A wire network of eight cells at flux 2/5 per square

· 1 · · · ·
2 2 3 4 4 ·
2 2 2 5 6 7
8 · · · · ·

Equal digits mark the unit squares of one cell, and thin wires follow the cells' outlines. With f = 2/5 flux quanta per square, bound the lowest eigenvalue λ of (−i d/ds − a)², where a is the vector potential along a wire and junctions are Kirchhoff. In a superconductor, λ sets the Little–Parks shift of Tc.

Bounds are rounded outwards (lower ones down, upper ones up). Percentages come from the printed bounds.

From the picture's lower left corner, the junctions are at A(1, 3), B(2, 3), C(3, 3), D(3, 2), E(4, 2), F(5, 2), G(0, 1), H(1, 1), I(3, 1), J(4, 1), K(5, 1). A ring of length P whose flux is δ from an integer costs at least (2πδ/P)². Share out each wire's kinetic energy among rings:

cells enclosed | wires | P | flux | level | share | share×level ≥
1 | AB AB′ | 4 | 2/5 | π²/25 | 1/5 | 0.0789
3 | BC BD CD | 4 | 2/5 | π²/25 | 1/10 | 0.0394
5 | DE DI EJ IJ | 4 | 2/5 | π²/25 | 1/10 | 0.0394
6 | EF EJ FK JK | 4 | 2/5 | π²/25 | 1/5 | 0.0789
7 | FK FK′ | 4 | 2/5 | π²/25 | 1/10 | 0.0394
8 | GH GH′ | 4 | 2/5 | π²/25 | 1/5 | 0.0789
1, 2 | AB′ AG BD DI GH HI | 12 | 12/5 | π²/225 | 1/10 | 0.0043
2, 3 | AB AG BC CD DI GH HI | 10 | 12/5 | 4π²/625 | 1/2 | 0.0315
2, 5 | AB AG BD DE EJ GH HI IJ | 12 | 12/5 | π²/225 | 1/5 | 0.0087
2, 8 | AB AG BD DI GH′ HI | 12 | 12/5 | π²/225 | 1/10 | 0.0043
3, 4, 6 | BC BD CF DE EJ FK JK | 10 | 8/5 | 4π²/625 | 3/10 | 0.0189
4, 5, 6 | CD CF DI FK IJ JK | 8 | 8/5 | π²/100 | 1/5 | 0.0197
4, 6, 7 | CD CF DE EJ FK′ JK | 10 | 8/5 | 4π²/625 | 1/5 | 0.0126
1, 2, 5, 6, 8 | AB′ AG BD DE EF FK GH′ HI IJ JK | 18 | 18/5 | 4π²/2025 | 1/10 | 0.0019

No wire's shares may exceed 1 in all, and each wire collects share×level from every ring through it. The phase θ is for later.

wire | cells beside it | ℓ | θ = 2πf∫x dy | share used | cost per probability
AB | 1, 2 | 1 | 0 | 1 | 0.0789 + 0.0315 + 0.0087 + 0.0043 = 0.1234
AB′ | 1 | 3 | −4π/5 | 2/5 | 0.0789 + 0.0043 + 0.0019 = 0.0851
AG | 2 | 3 | 0 | 1 | 0.0043 + 0.0315 + 0.0087 + 0.0043 + 0.0019 = 0.0507
BC | 3 | 1 | 0 | 9/10 | 0.0394 + 0.0315 + 0.0189 = 0.0898
BD | 2, 3 | 2 | −8π/5 | 9/10 | 0.0394 + 0.0043 + 0.0087 + 0.0043 + 0.0189 + 0.0019 = 0.0775
CD | 3, 4 | 1 | −12π/5 | 1 | 0.0394 + 0.0315 + 0.0197 + 0.0126 = 0.1032
CF | 4 | 3 | −4π | 7/10 | 0.0189 + 0.0197 + 0.0126 = 0.0512
DE | 4, 5 | 1 | 0 | 9/10 | 0.0394 + 0.0087 + 0.0189 + 0.0126 + 0.0019 = 0.0815
DI | 2, 5 | 1 | −12π/5 | 1 | 0.0394 + 0.0043 + 0.0315 + 0.0043 + 0.0197 = 0.0992
EF | 4, 6 | 1 | 0 | 3/10 | 0.0789 + 0.0019 = 0.0808
EJ | 5, 6 | 1 | −16π/5 | 1 | 0.0394 + 0.0789 + 0.0087 + 0.0189 + 0.0126 = 0.1585
FK | 6, 7 | 1 | −4π | 9/10 | 0.0789 + 0.0394 + 0.0189 + 0.0197 + 0.0019 = 0.1588
FK′ | 7 | 3 | −24π/5 | 3/10 | 0.0394 + 0.0126 = 0.0520
GH | 2, 8 | 1 | 0 | 1 | 0.0789 + 0.0043 + 0.0315 + 0.0087 = 0.1234
GH′ | 8 | 3 | 4π/5 | 2/5 | 0.0789 + 0.0043 + 0.0019 = 0.0851
HI | 2 | 2 | 0 | 1 | 0.0043 + 0.0315 + 0.0087 + 0.0043 + 0.0019 = 0.0507
IJ | 5 | 1 | 0 | 3/5 | 0.0394 + 0.0087 + 0.0197 + 0.0019 = 0.0697
JK | 6 | 1 | 0 | 1 | 0.0789 + 0.0189 + 0.0197 + 0.0126 + 0.0019 = 0.1320

The cheapest wire bounds the whole, so λ ≥ 0.0507, set by AG and HI. From above, London's trial state has constant modulus. If its phase winds (0, 2, 0, 1, 0, 1, 0, 0) times around the cells, its loop currents 2πj obey Kirchhoff's equations, with lengths as resistances and winding − flux as the source:

4j₁ − j₂ = −2/5
−j₁ + 10j₂ − 2j₃ − j₅ − j₈ = 2 − 2
−2j₂ + 4j₃ − j₄ = −2/5
−j₃ + 6j₄ − j₅ − j₆ = 1 − 4/5
−j₂ − j₄ + 4j₅ − j₆ = −2/5
−j₄ − j₅ + 4j₆ − j₇ = 1 − 2/5
−j₆ + 4j₇ = −2/5
−j₂ + 4j₈ = −2/5

Thus j ≈ (−0.1138, −0.0553, −0.1229, 0.0191, −0.0798, 0.1171, −0.0707, −0.1138), and Σj×(right side) ≈ 0.2745. Times 4π², over the total length 30, this gives λ ≤ 0.3613. The windings (0, 3, 0, 1, 0, 1, 0, 0) give the next-lowest value, 0.3783.

Solving on each wire gives an exact count. The levels below k² number Σ⌊kℓ/π⌋ plus the negative pivots of the Hermitian matrix with diagonal Σ cot kℓ and off-diagonals −Σexp(iθ)/sin kℓ.

Here every kℓ is below π, so only the pivots count.

k | pivots, A to K | count
0.5122 | 1.85, 3.19, 2.29, 4.53, 4.42, 1.97, 0.975, 0.513, 0.844, 1.75, 0.054 | 0
0.5123 | 1.85, 3.19, 2.29, 4.53, 4.42, 1.97, 0.974, 0.509, 0.831, 1.72, −0.018 | 1

The count gives 0.26234 ≤ λ ≤ 0.26246. The rings reach 19% of that upper bound, and London's exceeds it by 38%.

The three methods at this and other fields:

flux f | rings' bound, best shares | λ | London's bound | windings
1/16 | 0.0234 | 0.0460 to 0.0461 | 0.0491 | (0, 0, 0, 0, 0, 0, 0, 0)
1/8 | 0.0352 | 0.0657 to 0.0658 | 0.0798 | (0, 1, 0, 0, 0, 0, 0, 0)
3/16 | 0.0468 | 0.0963 to 0.0964 | 0.139 | (0, 1, 0, 1, 0, 0, 0, 0)
1/4 | 0.0736 | 0.160 to 0.161 | 0.204 | (0, 2, 0, 1, 0, 0, 0, 0)
3/8 | 0.0365 | 0.236 to 0.237 | 0.329 | (0, 2, 0, 1, 0, 1, 0, 0)
2/5 | 0.0544 | 0.26234 to 0.26246 | 0.362 | (0, 2, 0, 1, 0, 1, 0, 0)
1/2 | 0.0903 | 0.294 to 0.295 | 0.439 | (0, 3, 0, 1, 1, 0, 1, 0)